Ground-state energy of a 1:1 mixture of vortices with Z = 1 and 26 in 2 dimensions

Classical vortices of the species P and Q, with charges Z = 1 and 26, fill a plane in the proportions 1:1. The pair energy is −Z_i Z_j ln r. A rigid background of charge density −1 neutralizes them, so a formula unit takes the area 27. Bound E₀, the infimum of the energy per formula unit PQ over all periodic arrangements, with any cell.

Bounds are rounded outwards (lower ones down, upper ones up). Gaps and other differences come from the printed bounds.

Spread each charge over a disc of radius a. That can only lower the repulsions, and the smeared system's field energy is nonnegative. Undoing the self-energy and the change in the background's attraction leaves (Z²/2)(ln a − 1/4) − πZa²/4 per particle (Onsager, Lieb and Narnhofer). With one radius for all, the best area is ΣZ²/ΣZ = 677/27, so a = 2.825 and E₀ ≥ 97.67 (bounds use the unrounded a). It's better to let each cover just the background that it neutralizes, which gives Z²(½ ln a − 3/8):
species | a | bound per particle | number
P | 0.56419 | −0.6612 | 1
Q | 2.8768 | 103.6589 | 1
The sum is E₀ ≥ 102.997.

Neutral crystals can coexist as thick slabs, and their energies add. The table gives Ewald energies per particle. It has the pure crystals and the best compounds tried (overall or for this composition), whose free parameters are tuned within a range.
formula | structure type | if unmixed | change | value, at most
P | triangular | – | – | −0.66055
Q | triangular | – | – | 104.08063
PQ | honeycomb | 51.71004 | 0.031 | 51.74059
PQ | checkerboard | 51.71004 | 0.89 | 52.59705
PQ | alternating rows (b/a = 1.3) | 51.71004 | 4.4 | 56.08907
P₂Q | centred honeycomb | 34.25318 | −0.12 | 34.13109
P₄Q | squares in squares | 20.28769 | −0.014 | 20.27322
P₆Q | triangles in triangles | 14.30248 | −0.013 | 14.28906
The lowest combination with the right composition is (1/2) Q + (1/2) P₂Q, with E ≤ 103.237. Here P₂Q is p6mm with a = 5.686, Q at (0, 0), P at (1/3, 2/3). This state is 0.240 above the better smearing bound. Overlaps account (from unrounded values) for 1.8% (P–Q) and 11.2% (Q–Q), and field energy for the rest.

More generally, replace each pair energy by a smooth h_ij(r) that is no larger. If the matrix of Fourier transforms ĥ_ij(k) is positive semidefinite, the sum of h over all pairs and self-pairs is a sum of squares over k, so keeping k = 0 alone gives E₀ ≥ [Σ n_i n_j ∫(h_ij − v_ij)/27 − Σ n_i h_ii(0)]/2, where n = 1, 1 and v_ij is the true pair energy. A semidefinite program takes h_ij as a Gaussian-smoothed pair energy plus a polynomial in r² times a Gaussian, and interval arithmetic verifies it. Its dual is the relaxed optimum, a set of neighbour shells (uncertified, and counted only above 0.02 neighbours) that no crystal need have. The uniform discs aren't among these functions, which is why a low degree can do worse. The table has the nearest shell of each kind of pair. Gaps are relative to ΣZ² = 677, the coupling of a formula unit.
method | P around P | Q around P | Q around Q | lower bound | gap | seconds (per Gaussian width)
one radius | – | – | – | 97.67 | 0.82% | –
own radii | – | – | – | 102.997 | 0.035% | –
degree 3 | 10.9 at 1.77 | 2.79 at 3.76 | 7.15 at 5.70 | 101.55 | 0.25% | 1.0
degree 7 | 1.81 at 1.12 | 3.06 at 3.47 | 5.87 at 5.54 | 103.062 | 0.026% | 1.4
degree 15 | 1.11 at 1.08 | 3.08 at 3.41 | 5.88 at 5.55 | 103.094 | 0.021% | 2.3
Degree 25 gave no better verified bound. So 103.094 ≤ E₀ ≤ 103.237. For comparison, Q has 6 Q around Q at 5.48; P₂Q has 3 P around P at 3.28, 3 Q around P at 3.28 and 6 Q around Q at 5.69.

Do the species mix? For one species with Z = 1 at density 1, the same method proves an energy ε of at least −0.6605588 per particle. By scaling, a fully separated state, whatever its crystals, has E ≥ Σ n Z²(ε + ¼ ln Z) ≥ 103.420, and the pure crystals above give E ≤ 103.421. The combination above is lower, so mixing saves between 0.183 and 0.327 per formula unit.